Certified bond orders and spin densities of a C₁₂H₁₂ non-Kekulé diradical with one square in the Hubbard model

The molecule is C₁₂H₁₂, with the SMILES [CH2]C(=C)C=C([CH2])C(=C)C1=CC=C1. Its 12 carbons, numbered in that order, have one π orbital each, and the 12 bonds are 1–2–3, 4–5–6, 7–8, 9–10–11–12, 2–4, 5–7, 7–9 and 9–12. The Hamiltonian is H = −t Σ hᵢⱼ + U Σ nᵢ↑nᵢ↓, where hᵢⱼ = Σσ (c†ᵢσ cⱼσ + h.c.) hops along a bond. Here t = 1 and U = 2, so energies are in units of t.

Consider the lowest state of this finite lattice model with 12 π electrons and total spin S = Sᶻ = 1, or the equal mixture if there are several. We bound its expectation values of 12 local operators X, such as h₇₈, Sᶻ₁, n₁↑n₁↓ and S₇·S₈. A bond's order is ⟨hᵢⱼ⟩/2.

Bounds are rounded outwards (lower ones down, upper ones up). Ratios and percentages come from the printed numbers.

The Hückel levels are ±2.310, ±1.934, ±1.503, ±0.816 and 0 (four times), so 12 free electrons leave an open shell, with four in the four orbitals at 0. A Lanczos vector of spin 1 over 627,264 determinants shows that the lowest triplet has ⟨H⟩ ≤ −8.9625, against −8.4621 for the best determinant found, a correlation energy of 0.5004. So that triplet's ⟨X⟩ lies between the least and greatest values over all moments that obey its ceiling on ⟨H⟩, make ⟨A†B⟩ a positive semidefinite matrix, and have ⟨A†Z⟩ = 0 for Z = Σnᵢ − 12 and the total Sᶻ − 1 and S⁺. They are also invariant under particle–hole conjugation and the four permutations of the atoms that preserve H. A and B run over 1, cᵢσ, nᵢ, nᵢ↑nᵢ↓, cᵢ↑cᵢ↓ and the spins Sᵢ and the families below, together with adjoints, spin-rotated images and i ↔ j.

level | added | moments | ⟨H⟩ ≥ | room under the ceiling | room/correlation energy | seconds for all X
1 | nᵢ↓cᵢ↑ on the 12 atoms | 533 | −9.6839 | 0.7214 | 144% | 10
2 | Sᶻᵢcⱼ↑ + S⁻ᵢcⱼ↓ on the 12 bonds | 1003 | −9.2085 | 0.2460 | 49% | 38
3 | Sᶻᵢcₖ↑ + S⁻ᵢcₖ↓ on the 14 pairs i, k two bonds apart | 1947 | −9.0761 | 0.1136 | 23% | 160
4 | stationarity conditions, ⟨[H, A†B]⟩ = 0, true of any eigenstate, for A and B of the form cᵢ↑ or nᵢ↓cᵢ↑ | 2079 | −9.0735 | 0.1110 | 22% | 280

Each end of each interval on ⟨X⟩ has its own verified certificate.

X | level 1 | level 2 | level 3 | level 4 | symmetry-averaged trial state
h₁₂ | [0.38, 1.42] | [0.69, 1.37] | [0.837, 1.304] | [0.927, 1.252] | 1.131
h₂₄ | [−0.20, 1.79] | [0.29, 1.54] | [0.520, 1.387] | [0.662, 1.221] | 0.940
h₄₅ | [−0.15, 1.87] | [0.36, 1.64] | [0.585, 1.492] | [0.727, 1.355] | 1.056
h₅₇ | [−0.29, 1.60] | [0.15, 1.30] | [0.337, 1.120] | [0.505, 0.933] | 0.699
h₇₈ | [−0.02, 1.97] | [0.59, 1.82] | [0.856, 1.713] | [0.965, 1.647] | 1.402
h₇₈ − h₅₇ | [−1.20, 1.99] | [−0.45, 1.48] | [−0.091, 1.241] | [0.142, 1.027] | 0.703
Sᶻ₁ | [−0.30, 0.49] | [−0.26, 0.45] | [−0.112, 0.418] | [−0.103, 0.385] | 0.341
Sᶻ₂ | [−0.29, 0.35] | [−0.26, 0.23] | [−0.230, 0.115] | [−0.154, 0.053] | −0.087
n₁↑n₁↓ | [0.00, 0.28] | [0.033, 0.178] | [0.050, 0.150] | [0.063, 0.141] | 0.097
n₂↑n₂↓ | [0.04, 0.39] | [0.095, 0.285] | [0.124, 0.253] | [0.129, 0.249] | 0.188
S₅·S₇ | [−0.66, 0.66] | [−0.33, 0.10] | [−0.227, 0.045] | [−0.209, 0.039] | −0.072
S₇·S₈ | [−0.72, 0.72] | [−0.56, −0.02] | [−0.486, −0.120] | [−0.444, −0.140] | −0.337

Level 4 proves that bond 7–8 has a higher order than 5–7. No level proves that the spin density on atom 2 is negative, as in the trial state. Subtracting level 4's intervals of h₇₈ and h₅₇ would give [0.032, 1.142], 1.25 times as wide as bounding the difference itself. Stationarity narrows the intervals by 7% for n₂↑n₂↓ up to 45% for h₅₇.

A worse trial state raises the ceiling. At level 3 the interval for h₅₇ then grows like this:

ceiling raised by | room | interval | width/√room
0 | 0.1136 | [0.337, 1.120] | 2.3
0.1 | 0.2136 | [0.185, 1.253] | 2.3
0.3 | 0.4136 | [−0.037, 1.431] | 2.3
2 | 2.1136 | [−1.026, 1.963] | 2.1

From the first row to the third, the width goes as the room to the power 0.49, near the ½ expected if the least energy at fixed ⟨X⟩ is quadratic in ⟨X⟩.